A stack of three layers of electrons

Fermions with the Coulomb interaction fill parallel planes, each with density 1/(πr_s²) and a neutralizing background in that plane, with no tunnelling. In Hartree units, we bound the ground-state energy per particle, ε, for d = 20, 30 and 80.

Layer | Height z | Charge | r_s | Flavours | Principal masses
1 | 0 | −1 | 30 | 2 | 5, 10
2 | d | −1 | 50 | 1 | 5
3 | 2d | −1 | 40 | 2 | 2, 8

Bounds on ε are rounded outwards (lower ones down, upper ones up). Gaps and the trial's gain come from the printed numbers.

A layer with ν flavours has kinetic energy at least t = 1/(ν m r_s²), and its Fermi sea has the exchange energy −8/(3π√ν r_s), with m the masses' geometric mean and exchange reduced by the ellipse. From above, each layer is independently a sea, a polarized sea or a crystal (a polarized determinant of Gaussians on a triangular lattice). Let x be its share of the particles.

Layer | Share x | t | Exchange | Best state | Kinetic | Potential
1 | 400/769 | 0.0000786 | −0.0199 | crystal | 0.00104 | −0.03577
2 | 144/769 | 0.0000800 | −0.0170 | crystal | 0.000577 | −0.02155
3 | 225/769 | 0.0000781 | −0.0146 | crystal | 0.00102 | −0.02666
So Σxt = 0.00008 and ε ≤ −0.0294.

From below (Onsager, Lieb–Narnhofer), smear each charge of layer i, and its background, over a ball of radius Rᵢ, and let zᵢⱼ be the layers' distances. By Newton's theorem that can only lower repulsion. The smeared energy is positive, once the self-energies 3x/(5R) are added. A sheet's potential is −2πn|z|, so unsmearing the backgrounds costs xᵢ⟨|zᵢⱼ + h − h′| − zᵢⱼ⟩/r_s,j² for each ordered pair of layers, h and h′ being heights in their balls. Within a layer that's 18xR/(35r_s²). For hollow shells 3/5 and 18/35 become 1/2 and 2/3.

d = 20 | 1 | 2 | 3
R | 29 | 29 | 34
R/r_s | 0.97 | 0.58 | 0.85
self-energy | 0.01076 | 0.00387 | 0.00516
own background | 0.00862 | 0.00112 | 0.00320
The overlap 1–2 (29 + 29 > 20) costs 0.00106, 2–3 (29 + 34 > 20) costs 0.00078 and 1–3 (29 + 34 > 40) costs 0.00012. So ε ≥ 0.00008 − 0.01979 − 0.01294 − 0.00196, which certifies −0.0347.

d = 30 | 1 | 2 | 3
R | 31 | 34 | 38
R/r_s | 1.0 | 0.68 | 0.95
self-energy | 0.01007 | 0.00330 | 0.00462
own background | 0.00921 | 0.00131 | 0.00357
The overlap 1–2 (31 + 34 > 30) costs 0.00049 and 2–3 (34 + 38 > 30) costs 0.00044. The remaining overlap 1–3 costs less than 0.00001. So ε ≥ 0.00008 − 0.01799 − 0.01409 − 0.00094, which certifies −0.0330.

d = 80 | 1 | 2 | 3
R | 32 | 54 | 43
R/r_s | 1.1 | 1.1 | 1.1
self-energy | 0.00975 | 0.00208 | 0.00408
own background | 0.00951 | 0.00208 | 0.00404
The overlaps 1–2 and 2–3 together cost less than 0.00001. So ε ≥ 0.00008 − 0.01591 − 0.01563 − 0.00001, which certifies −0.0315.

ε ≥ | d = 20 | d = 30 | d = 80
equal shells | −0.0363 (R = 24) | −0.0345 (R = 26) | −0.0334 (R = 30)
unequal shells | −0.0362 | −0.0344 | −0.0328
unequal balls | −0.0347 | −0.0330 | −0.0315
best gap/0.0295, the trial's gain over Σxt | 18% | 12% | 7.1%